An acceptor in a spherical valence band without spin–orbit coupling in an exchange field

The Luttinger parameters are γ₁ = 1 and γ₂ = γ₃ = −0.1. With spin-1 matrices J, in effective atomic units, H = 0.3p² + 0.3(p·J)² − J_z − 1/r. Enclose E, the lowest level with F_z = L_z + J_z = 2 and odd parity, in the 3D continuum.

Bounds are rounded outwards (lower ones down, upper ones up), and each ε up to which W ≥ 0 is proved is rounded down. Gaps and percentages come from the printed numbers.

The bands' inverse masses are 1.2 and 0.6. At p = 0 the states J_z = 1, 0, −1 have energies −1, 0 and 1, so the lowest edge is E₀ = −1. The kinetic energy is ½p·Gp for a 9×9 matrix G, whose symmetric choice has eigenvalues 0, 0.9 (×5) and 1.5 (×3). The momenta commute, so 0.3iε_abc J_c can be added to G_ab for free, which makes them 0.6 (×6) and 1.8 (×3).

The kinetic energy is at least 0.3p², and the sector's lowest Coulomb level has n = 2, so E ≥ −1/(2·0.6·2²) − 1 ≥ −1.2084. From above, the trial function r e^(−λr) with nℓ, m, spin = 2p, 1, 1 has ⟨H⟩ = 0.48λ² − 0.5λ − 1, and λ = 0.52 gives E ≤ −1.1302.

To prove E ≥ ε, show that H − ε has no negative eigenvalue. For a share t of the kinetic energy, write H − ε = [t(p² + λ²)/2 − 1/r] + W. The bracket is diagonal in the Sturmians, which are Coulomb functions with the common exponent λ and ⟨1/r⟩ = 1. Its entries are tλn − 1, with n = radial nodes + ℓ + 1, so only the first few are negative. W is a sum of squares ‖Xψ‖². Projecting each Xψ on a few Sturmians can only lower it, and leaves a finite matrix (Bazley–Fox).

Take t = 0.59, λ = 0.72 and ε = −1.153, so that W = ½p·(G − 0.59)p + diag(0.000072, 1.000072, 2.000072). Drop the last term, which is positive. Let c₁ to c₆ be ψ's coefficients on (nℓ, m, spin) = (2p, 1, 1), (3p, 1, 1), (4p, 1, 1), (4f, 3, −1), (4f, 2, 0), (4f, 1, 1). The bracket is nonnegative on all others, and on these it gives
  −0.1504c₁² + 0.2744c₂² + 0.6992c₃² + 0.6992c₄² + 0.6992c₅² + 0.6992c₆².
Projected on n ≤ 3, the term in p·(G − t)p adds
  0.2224(c₁ + 0.005396c₂ − 0.3128c₃ − (135/139)c₄ + (45√3/139)c₅ − (9√15/139)c₆)²
  + 0.003594(c₂ + (√10/5)c₃ + (12/37)c₄ − (4√3/37)c₅ + (4√15/185)c₆)²
  + 0.001800(c₃)²
  + 0.1192(c₄ + 1.018c₅ − 1.157c₆)²
  + 0.02787(c₅ − 0.7720c₆)²
  + 0.009646(c₆)².
The sum has the diagonal 0.0720, 0.278, 0.724, 1.03, 0.921, 0.899. Eliminating c₆ down to c₁ gives the pivots 0.899, 0.879, 1.02, 0.718, 0.278, 0.0038. With no negative pivots, E ≥ −1.153.

Now every square is projected on n ≤ N + 1 and ℓ ≤ max ℓ + 1. The upper bound is Rayleigh–Ritz's on n ≤ N, with its own λ, and both are checked in interval arithmetic.
N | max ℓ | functions | λ | t | lower | upper | gap/binding | seconds, given λ
2 | 1 | 1 | 0.75 | 0.54 | −1.154 | −1.1300 | 0.18 | 0.04
3 | 2 | 2 | 0.75 | 0.48 | −1.1371 | −1.1302 | 0.052 | 0.04
4 | 3 | 6 | 0.85 | 0.36 | −1.13356 | −1.13214 | 0.011 | 0.04
6 | 5 | 17 | 1 | 0.26 | −1.132766 | −1.132618 | 0.0011 | 0.04
8 | 6 | 31 | 1 | 0.26 | −1.132695 | −1.1326639 | 2.3e-4 | 0.04
11 | 7 | 64 | 1.2 | 0.18 | −1.1326768 | −1.13267271 | 3.1e-5 | 0.05
15 | 8 | 104 | 1.5 | 0.11 | −1.13267396 | −1.13267343 | 4.0e-6 | 0.07
21 | 9 | 200 | 1.5 | 0.11 | −1.132673552 | −1.132673489 | 4.7e-7 | 0.1
λ and t are only roughly tuned in each row, so a row can do worse than an earlier bound. The binding energy obeys 0.132673489 ≤ E₀ − E ≤ 0.132673552, and relative gaps use its lower end. The earlier lower bounds fall short of the best upper one by 57% (heaviest mass) and 15% (the worked projection).

Keeping only the lowest angular momenta, at N = 11 and the same λ, with t searched afresh:
max ℓ | its weight in ψ at N = 21 (uncertified) | lower | upper
1 | 0.99568 | −1.161 | −1.1302
3 | 0.00431 | −1.132700 | −1.1326683
5 | 8.1e-6 | −1.1326768 | −1.13267270

At N = 11 and λ = 1.2, a small t leaves more Sturmians with tλn < 1, and a large t makes W ≥ 0 fail sooner:
t | 1/(tλ) | W ≥ 0 is proved up to ε = | lower
0.02 | 41.7 | −1.0144 | none found
0.04 | 20.8 | −1.0288 | none found
0.1 | 8.33 | −1.0720 | −1.1326780
0.18 | 4.63 | −1.1296 | −1.1326768
0.35 | 2.38 | −1.2520 | −1.253

The best Ritz function's moments (uncertified), with the first trial's in brackets, are ⟨1/r⟩ ≈ 0.269 (0.260), ⟨r⟩ ≈ 4.68 (4.81), ⟨p²⟩ ≈ 0.291 (0.270), ⟨J_z⟩ ≈ 0.998 (1.00) and ⟨J_z²⟩ ≈ 1.00 (1.00).

Other levels, bounded the same way:
sector | level | lower | upper | level − E ≥ | ≤
F_z = 1, even | 1 | −1.52333 | −1.52329 | −0.39066 | −0.39061
F_z = 0, even | 1 | −1.05474 | −1.05473 | 0.07793 | 0.07795
F_z = 1, odd | 1 | −1.11758 | −1.11757 | 0.01509 | 0.01511

Varying the coefficient of −J_z:
coefficient of −J_z | E₀ | binding at least | at most
0 | 0 | 0.14826 | 0.14828
0.5 | −0.5 | 0.13410 | 0.13411
1 | −1 | 0.13267 | 0.13268
2 | −2 | 0.13181 | 0.13182
4 | −4 | 0.13133 | 0.13134